A strict-correlation bound on the ground state of three electrons hopping on 6 sites of a simple cubic lattice

A finite lattice model has three spin-polarized electrons, at most one per site. The sites are A (0,1,0), B (1,1,0), C (0,2,0), D (1,0,1), E (1,1,1), F (1,2,1). The Coulomb pair energy 120/r is rounded to w = 120, 85, 69, 60, 49 at squared distances r² = 1, 2, 3, 4, 6. An attraction −w to B (−170 on the site itself) gives the rounded site energies v = A −120, B −170, C −85, D −85, E −120, F −85. With n_i counting the particles on site i, the Hamiltonian is Ĥ = T + Σ v_i n_i + W, where W is the total repulsion and T hops with amplitude −t = −10 along the bonds AB, AC, BE, DE, EF. E₀ is its lowest eigenvalue.

Bounds are rounded outwards (lower ones down, upper ones up). Gaps come from the printed numbers.

The pair energies are
    B   C  D   E   F
A 120 120 69  85  69
B      85 85 120  85
C         49  69  85
D            120  60
E                120

Upper bounds. Without hopping, the best configuration (list of occupied sites) is BCD, with repulsion 85 + 85 + 49 = 219 and site energy −340, so E₀ ≤ −121. A trial vector from diagonalizing 20 states gives E₀ ≤ −132.26, with ⟨n⟩ = A 0.17, B 0.97, C 0.85, D 0.81, E 0.18, F 0.02. Gaps are relative to the 11.26 that hopping gains.

Lower bounds. For any potential u, Ĥ = (T + Σ (v_i + u_i) n_i) + (W − Σ u_i n_i). The first part describes free fermions, and is at least the sum of its lowest filled levels, which are rounded down here. The second is classical, and is at least its minimum over the 20 configurations.
1. Take u = 0. The filled levels sum to −173.84 − 124.18 − 119.86 = −417.88. The classical minimum is 194, at CDF. So E₀ ≥ −223.88 (gap 814%).
2. Take u = −v, which leaves bare hopping. The filled levels sum to −19.03 − 11.76 + 0.00 = −30.79. The classical minimum is 219 − 340 = −121, at BCD. So E₀ ≥ −151.79 (gap 173%).
3. Take the mean field of the trial occupations, Σ_{j≠i} w_ij ⟨n_j⟩, rounded and shifted: u = (134, 28, 0, 2, 132, 80). The filled levels sum to −143.30 − 85.99 − 84.04 = −313.33. The classical minimum is 274 − 346 = −72, at AEF. So E₀ ≥ −385.33 (gap 2248%).
4. Maximize over u, which is Kohn–Sham theory with the strictly correlated functional, and round: u = (56, 76, 5, 0, 55, 4). The filled levels sum to −101.11 − 89.57 − 83.61 = −274.29. The classical minimum is 325 − 187 = 138, at ABE (tied with ABF, ADF, BCD and BCE). So E₀ ≥ −136.29 (gap 36%).

Before u is rounded, mixtures of the free ground states and of the classical minima share one density, A 0.20, B 0.88, C 0.80, D 0.69, E 0.23, F 0.20 (uncertified). The determinant of the filled levels is itself a trial state, with energy at most −126.2. The gap of 4.03 has two sources: the trial vector lies 2.08 above step 4's sum of levels and 1.95 above its classical minimum. Eight of the vector's likeliest configurations are
configuration | repulsion W | Σu | W − Σu above its minimum | probability
BCD | 85 + 85 + 49 = 219 | 81 | 0 | 0.673
BCE | 85 + 120 + 69 = 274 | 136 | 0 | 0.136
ABD | 120 + 69 + 85 = 274 | 132 | 4 | 0.112
ABE | 120 + 85 + 120 = 325 | 187 | 0 | 0.028
CDE | 49 + 69 + 120 = 238 | 60 | 40 | 0.013
ACD | 120 + 69 + 49 = 238 | 61 | 39 | 0.012
BCF | 85 + 85 + 85 = 255 | 85 | 32 | 0.010
ABF | 120 + 69 + 85 = 274 | 136 | 0 | 0.0079

Changing the hopping, with u optimized anew and each gap relative to that hopping's gain:
t | E₀ ≥, with u = 0 | E₀ ≥, best u | E₀ ≤ | gap
2 | −216.4 | −121.722 | −121.512 | 41%
8 | −221.2 | −131.46 | −128.52 | 39%
10 | −223.9 | −136.29 | −132.26 | 36%
20 | −242.7 | −163.75 | −156.27 | 21%
80 | −409.5 | −344.52 | −332.87 | 5.5%
200 | −774.2 | −712.78 | −699.89 | 2.2%